Bounds on the spin states of a linear trimer of e_g ions with three electrons

The cluster has six orbitals and three electrons, with model parameters in eV:
- ions A and C: orbitals z² and x²−y² at ε = 0, with x²−y² raised by 0.5; U = 5, J = 0.8
- ion B: orbitals z² and x²−y² at ε = −2, with x²−y² raised by 0.5; U = 5, J = 0.8
Each atom has Σ εᵢnᵢ + U Σ nᵢ↑nᵢ↓, plus Kanamori's (U − 5J/2)nᵢnⱼ − 2J Sᵢ·Sⱼ + J(c†ᵢ↑c†ᵢ↓cⱼ↓cⱼ↑ + h.c.) for each pair of its orbitals. The hopping −t Σσ (c†ᵢσ cⱼσ + h.c.) has t = 0.4 for A(z²)–B(z²) and B(z²)–C(z²); t = 0.1 for A(x²−y²)–B(x²−y²) and B(x²−y²)–C(x²−y²).

E(S) is this finite model's lowest energy with total spin S, measured from −2 eV, the rounded minimum without hopping. Which spin is lowest, and how much of the Hilbert space does a proof need?

Bounds are rounded outwards (lower ones down, upper ones up, after a tiny safety margin that can shift even round values). Unless stated otherwise, differences and percentages come from the printed numbers, and those marked ≤ are rounded up.

Write n(s) for an atom with n electrons and spin s. The atomic multiplets used below are
- A and C: 0(0) at 0; 1(1/2) at 0 and 0.5; 2(1) at 3.1; 2(0) at 4.557, 4.7 and 6.443; 3(1/2) at 12
- B: 0(0) at 0; 1(1/2) at −2 and −1.5; 2(1) at −0.9; 2(0) at 0.557, 0.7 and 2.443; 3(1/2) at 6

Sort the states of spin S into classes by the multiplet on each atom, merging classes that differ by a symmetry of the bond pattern. If a state's parts have lengths xₖ, then ⟨H⟩ ≥ Σ fₖxₖ² − 2Σ τₖₗxₖxₗ, where fₖ is class k's atomic energy and τₖₗ, for l < k, is the norm of the hopping between two classes. So this comparison matrix's lowest eigenvalue bounds E(S) from below. H also conserves the parity of the electron count in each of {A(z²), B(z²), C(z²)} and {A(x²−y²), B(x²−y²), C(x²−y²)}, so each parity sector can have its own matrix, and E(S) is at least the least of their bounds. Numerically a lowest state lies in (odd, even) for S = 1/2 and 3/2. There the matrix has 17 classes for S = 1/2 and six classes for S = 3/2.

class | A B C | f | τ to earlier rows, S = 1/2 | τ to earlier rows, S = 3/2 | x² at the bound, S = 1/2 | true weight
1 | 1(1/2) 1(1/2) 1(1/2) | 0 | – | – | 0.937 | 0.939
2 | 1(1/2) 1(1/2) 1(1/2) | 0.5 − 2 + 0.5 + 2 = 1 | – | – | <10⁻⁵ | <10⁻⁵
3 | 1(1/2) 1(1/2) 1(1/2) | 0.5 − 1.5 + 2 = 1 | – | – | 0.001 | 0.00004
4 | 1(1/2) 2(1) 0(0) | 1.6 | 0.122 to 2, 0.400 to 3 | 0.141 to 2, 0.400 to 3 | 0.0001 | <10⁻⁵
5 | 1(1/2) 2(0) 0(0) | 2.557 | 0.606 to 1, 0.0686 to 3 | no such state | 0.047 | 0.046
6 | 1(1/2) 2(0) 0(0) | 3.2 | 0.122 to 2, 0.400 to 3 | no such state | 0.00003 | <10⁻⁵
7 | 2(1) 1(1/2) 0(0) | 3.6 | 0.200 to 4, 0.0594 to 5, 0.346 to 6 | 0.400 to 4 | 0.00004 | <10⁻⁵
8 | 1(1/2) 2(0) 0(0) | 4.443 | 0.336 to 1, 0.124 to 3, 0.107 to 7 | no such state | 0.005 | 0.005
9 | 2(0) 1(1/2) 0(0) | 4.557 | 0.0594 to 4, 0.306 to 5, 0.0343 to 6, 0.170 to 8 | no such state | 0.0006 | 0.0006
10 | 2(0) 1(1/2) 0(0) | 5.2 | 0.346 to 4, 0.0343 to 5, 0.200 to 6, 0.0618 to 8 | no such state | 0.00001 | <10⁻⁵
11 | 2(1) 0(0) 1(1/2) | 5.6 | 0.490 to 2, 0.100 to 3, 0.100 to 7 | 0.566 to 2, 0.100 to 3, 0.100 to 7 | <10⁻⁵ | <10⁻⁵
12 | 2(0) 1(1/2) 0(0) | 6.443 | 0.107 to 4, 0.170 to 5, 0.0618 to 6, 0.0940 to 8 | no such state | 0.00008 | 0.00007
13 | 2(0) 0(0) 1(1/2) | 6.557 | 0.606 to 1, 0.0686 to 3, 0.400 to 9 | no such state | 0.008 | 0.008
14 | 2(0) 0(0) 1(1/2) | 7.2 | 0.490 to 2, 0.100 to 3, 0.100 to 10 | no such state | <10⁻⁵ | <10⁻⁵
15 | 0(0) 3(1/2) 0(0) | 8 | 0.173 to 4, 0.274 to 5, 0.100 to 6, 0.495 to 8 | no such state | 0.0001 | <10⁻⁵
16 | 2(0) 0(0) 1(1/2) | 8.443 | 0.336 to 1, 0.124 to 3, 0.400 to 12 | no such state | 0.001 | 0.001
17 | 3(1/2) 0(0) 0(0) | 14 | 0.122 to 7, 0.194 to 9, 0.0707 to 10, 0.350 to 12 | no such state | <10⁻⁵ | <10⁻⁵

With their entries unrounded, the matrices' lowest eigenvalues are at least −0.2291 and −0.0001. Next, keep all states below a cut in f. Alone they give an upper bound. Keeping their coupling to the rest, whose own block is replaced by floors from its comparison matrix, gives a lower bound. For S = 1/2 the cuts keep 8, 24, 48 and 66 of 70 states. The last row is a verified diagonalization, and the others took 0.1 s in all.

method | E(1/2) | E(3/2)
classes by charge alone | ≥ −0.451 | ≥ −0.309
classes by multiplet | ≥ −0.230 | ≥ −0.001
classes by multiplet and parity | ≥ −0.230 | ≥ −0.001
cut at 1 eV | [−0.230, 0.001] | [−0.001, 0.001]
cut at 3 eV | [−0.228, −0.136] | [−0.001, 0.001]
cut at 6 eV | [−0.227, −0.161] | [−0.001, 0.001]
cut at 10 eV | [−0.227, −0.226] | [−0.001, 0.001]
all states | [−0.2267, −0.2266] | [−0.0001, 0.0001]

For S = 1/2 the multiplet bound in the sector shown misses the last row's upper end by 0.0025 eV, or 1.1% of |E(1/2)|, which measures the gain from hopping. Making the true state's couplings between classes all negative accounts for 49% of the unrounded slack; that part is interference around loops of classes. The ground state is a doublet, and the quartet is 226.5 to 226.8 meV higher. Given its upper bound, the rows down to classes by multiplet already exclude the other spin shown.

With every hopping scaled, the bound by multiplet and parity and a numerical eigenvector give these brackets.

factor | E(1/2) | E(3/2) | width/|E(1/2)|
0.25 | [−0.01486, −0.01484] | [−0.00001, 0.00001] | ≤0.14%
0.5 | [−0.05897, −0.05879] | [−0.00001, 0.00001] | 0.31%
1.5 | [−0.495, −0.483] | [−0.13069, −0.13068] | 2.5%
2 | [−0.836, −0.807] | [−0.41882, −0.41881] | 3.6%